Closed-form bounds for a C₂₁H₁₅ radical with four hexagons in the Hubbard model

The molecule is C₂₁H₁₅, with the SMILES [CH2]c1cccc2cc(C=C)c3cc4ccccc4cc3c12. Its 21 carbons, numbered in that order, have one π orbital each, and the 24 bonds are 1–2–…–10, 11–12–…–21, 2–21, 6–21, 8–11, 11–20 and 13–18. The Hamiltonian is H = −t Σ hᵢⱼ + U Σ nᵢ↑nᵢ↓, where hᵢⱼ = Σσ (c†ᵢσ cⱼσ + h.c.) hops along a bond. Here t = 1 and U = 1, so energies are in units of t.

We bracket E₀, the lowest energy of this finite lattice model with 21 π electrons, from the bond graph and its spectrum. Working figures are rounded, while bounds come from interval arithmetic.

Bounds are rounded outwards (lower ones down, upper ones up), and working figures to the nearest. Gaps and percentages come from the printed bounds, and a percentage after “at least” is rounded down.

The graph is bipartite, with the 11 atoms 1, 3, 5, 7, 9, 11, 13, 15, 17, 19 and 21 on one sublattice and 10 on the other, so by Lieb's theorem the ground state has spin 1/2. Its adjacency matrix A has one zero eigenvalue, and the others are ±x, where y = x² solves y¹⁰ − 24y⁹ + 241y⁸ − … + 99 = 0. So x = 2.531, 2.205, 1.917, 1.599, 1.364, 1.292, 1.178, 0.929, 0.744 and 0.406. Dropping the repulsion gives E₀ ≥ −2Σx ≥ −28.330.

At half filling the repulsion equals 0.5Σ(nᵢ − 1)². Shared equally among each atom's bonds, it leaves 24 dimers, whose lowest states are singlets at w/2 − √(w²/4 + 4), with w the mean of 1/degree over the two ends.

degrees | bonds | w | energy ≥
1 and 2 | 1 | 3/4 | −1.6599
1 and 3 | 1 | 2/3 | −1.6943
2 and 2 | 5 | 1/2 | −1.7656
2 and 3 | 11 | 5/12 | −1.8025
3 and 3 | 6 | 1/3 | −1.8403

These add up to −43.0515, worse than dropping the repulsion. Give each atom all of its repulsion and half of each hop. Its d neighbours act as one orbital with hopping √d/2, so that star's lowest energy is 0.25 − √(0.0625 + d). With two of degree 1, 11 of degree 2 and eight of degree 3, E₀ ≥ −2×0.7808 − 11×1.1862 − 8×1.5000 = −26.6098.

Langer and Mattis's bound splits H − 5.25 by spin, into two copies of Tσ + 0.25Σsᵢ(nᵢσ − ½), where Tσ is one spin's hopping and sᵢ = 2nᵢ,−σ − 1 = ±1 is conserved. With s the diagonal matrix of those signs, each is at least −½tr√(A² + 0.0625 − 0.25(As + sA)). Changing sign on one sublattice reverses only the last term, so by concavity it can be dropped:
E₀ ≥ 5.25 − tr√(A² + 0.0625) ≈ 5.25 − 2(2.543 + 2.219 + 1.933 + 1.618 + 1.387 + 1.316 + 1.204 + 0.962 + 0.785 + 0.477) − 0.25 = −23.888, and the certified bound is E₀ ≥ −23.889.

For upper bounds, let the two spins fill the negative levels of −A with opposite staggered potentials ±Δ. At Δ = 0.05, with ω = √(x² + Δ²), each eigenvalue ±x contributes −x²/ω to the hopping energy and Δ/ω to the total staggered moment.

x | eigenvalues | ω | x²/ω | Δ/ω
2.531 | 2 | 2.531 | 2.531 | 0.020
2.205 | 2 | 2.206 | 2.204 | 0.023
1.917 | 2 | 1.918 | 1.916 | 0.026
1.599 | 2 | 1.600 | 1.598 | 0.031
1.364 | 2 | 1.365 | 1.363 | 0.037
1.292 | 2 | 1.293 | 1.291 | 0.039
1.178 | 2 | 1.179 | 1.177 | 0.042
0.929 | 2 | 0.930 | 0.928 | 0.054
0.744 | 2 | 0.746 | 0.742 | 0.067
0.406 | 2 | 0.409 | 0.403 | 0.122
0.000 | 1 | 0.050 | 0.000 | 1.000

The hopping energy is −28.306, and the moment per atom is m = 0.0915. Each atom's double occupancy is (1 − mᵢ²)/4, and uneven moments only lower the total, so this spin-density wave's repulsion is at most 5.25(1 − m²) ≈ 5.206, and E₀ ≤ −23.100. A self-consistent unrestricted determinant reaches −23.174, with |n↑ − n↓| = 0.62 (1), 0.19 (3), 0.18 (5), 0.11 (21), 0.07 (2), 0.05 (4, 19), 0.03 (6), 0.02 (7, 8, 10, 20) and 0.01 (9, 11, 12, 13, 14, 15, 16, 17, 18) on the atoms in brackets.

A product of singlets puts the six-electron ground state on the hexagons {2, 3, 4, 5, 6, 21} and {11, 12, 13, 18, 19, 20} (at most −6.6011 each) and the two-electron one on 7–8, 9–10, 14–15 and 16–17 (0.5 − √4.25 = −1.5616 each), and leaves one electron on atom 1. The other eight bonds average to zero, so E₀ ≤ −19.448.

With the unrestricted determinant, −23.889 ≤ E₀ ≤ −23.174, a gap of 3.1% of that state's binding energy from separate atoms. A matrix-product state of bond dimension 200 reaches −23.507, so at least 46% of that gap is on the upper side. The ground state is also a trial state at any other U′, with energy E₀ + (U′ − 1)D, where D = Σ⟨nᵢ↑nᵢ↓⟩. Langer and Mattis's bound is −28.330 at U′ = 0 and −20.421 at U′ = 2, so (−20.421 + 23.507)/1 ≤ D ≤ (−23.507 + 28.330)/1. The mean double occupancy D/21 therefore lies between 0.146 and 0.230.